How low can the lattice energy of rigid-ion Rb₂MoO₄ be, over all crystal structures?

Ions are modelled as classical hard spheres with central point charges: Rb⁺ of radius 1.5 Å, Mo⁶⁺ of radius 0.45 Å and O²⁻ of radius 1.4 Å. Two ions that don't overlap have the energy Z_i Z_j/r, with r in Å, so the unit is e²/(4πε₀ Å), about 14.4 eV. The radii only define a model, which needn't reproduce a real compound. Bound E₀, the infimum of the Ewald energy per formula unit over all periodic arrangements with the composition Rb₂MoO₄, at any density and with any cell.

Bounds are rounded outwards (lower ones down, upper ones up), and the separate crystals' energies up. Gaps come from the printed bounds, as does the final percentage saved, which is rounded up.

Onsager spreads each charge over its ion's surface. By Newton's theorem no pair energy changes, and the total with the self-energies Z²/(2R) is a nonnegative field energy. So E₀ ≥ −(2/1.5 + 36/0.45 + 16/1.4)/2 ≈ −(1.3333 + 80 + 11.4286)/2 ≥ −46.4. Shells of like sign may overlap, since that only lowers their repulsion. So the cations' shells can grow by δ if the anions' shrink by δ. The best δ solves 2/(1.5 + δ)² + 36/(0.45 + δ)² = 16/(1.4 − δ)², and δ = 0.66 gives E₀ ≥ −(2/2.16 + 36/1.11 + 16/0.74)/2 ≈ −(0.9259 + 32.4324 + 21.6216)/2 ≥ −27.49.

The contact distances are Rb–Rb 3, Rb–Mo 1.95, Rb–O 2.9, Mo–Mo 0.9, Mo–O 1.85, O–O 2.8, and the radius ratios are 1.07 and 0.32. Each structure type (or its antitype) below has its free parameters tuned within a range and is shrunk until ions touch. Only the nearest shells are listed.
type | O around Rb | O around Mo | touching, to 0.5% | volume (Å³) | E, at most
K₂NiF₄ (c/a = 3.7) | 4 at 2.90, 1 at 2.96 | 2 at 1.95, 4 at 2.01 | Rb–O, O–O | 120 | −19.92
spinel | 6 at 2.90, 6 at 4.64 | 4 at 2.08, 12 at 4.48 | Rb–O | 162 | −17.39
The first is I4/mmm with a = 4.021 and c/a = 3.7, Rb at (0, 0, 0.33), Mo at (0, 0, 0), O at (0, 1/2, 0) and (0, 0, 0.131). Separate crystals, Rb₂O (fluorite type, −1.737) + MoO₃ (ReO₃ type, −18.089), give −19.82.
The K₂NiF₄ type lies 7.57 above the better smearing bound. Overlapping shells account (from unrounded values) for 0.3% (Rb–Rb), and field energy for the rest.

More generally, replace each pair energy by a smooth h_ij(r) that is no larger beyond contact. If the matrix of Fourier transforms ĥ_ij(k) is positive semidefinite, the sum of h over all pairs and self-pairs is a sum of squares over k, so E₀ ≥ −[2h_RbRb(0) + h_MoMo(0) + 4h_OO(0)]/2. A semidefinite program takes h_ij as a Gaussian-smoothed pair energy plus a polynomial in r² times a Gaussian, and interval arithmetic verifies it. Its dual is the relaxed optimum, a set of neighbour shells (uncertified, and counted only above 0.02 neighbours) that no crystal need have. Gaps are relative to the best lattice energy found.
method | O touching Rb | O touching Mo | h_RbRb(0), h_MoMo(0), h_OO(0) | lower bound | gap | seconds (per Gaussian width)
ionic radii | – | – | 0.667, 80.000, 2.857 | −46.4 | 133% | –
shifted radii | – | – | 0.463, 32.432, 5.405 | −27.49 | 38% | –
degree 3 | 0 | 7.88 | 0.477, 22.570, 5.541 | −22.85 | 15% | 0.4
degree 7 | 0.97 | 7.26 | 0.390, 23.121, 5.164 | −22.28 | 12% | 0.6
degree 15 | 1.12 | 7.17 | 0.383, 23.043, 5.162 | −22.23 | 12% | 1.6
degree 23 | 1.11 | 7.17 | 0.383, 23.044, 5.162 | −22.23 | 12% | 4.2
So −22.23 ≤ E₀ ≤ −19.92.

nearest shells | relaxed optimum | K₂NiF₄ type
Rb around Rb | 5.48 at 6.68, 13.7 at 8.19 | 4 at 3.71, 4 at 4.02
Mo around Rb | 1.1 at 4.57, 1.07 at 7.50 | 4 at 3.81, 1 at 4.91
O around Rb | 1.11 at 2.90, 3.11 at 4.89 | 4 at 2.90, 1 at 2.96
Mo around Mo | 8.28 at 3.55, 6.36 at 4.39 | 4 at 4.02, 4 at 5.69
O around Mo | 7.17 at 1.85, 29.4 at 3.84 | 2 at 1.95, 4 at 2.01
O around O | 12.3 at 2.80, 13.1 at 4.27 | 4 at 2.80, 2 at 2.84
Without the hard cores between like charges, the bound falls to −24.66, and the optimum has O–O pairs at 1.97.

So forming Rb₂MoO₄ from the separate crystals above can save at most 13% of their lattice energy.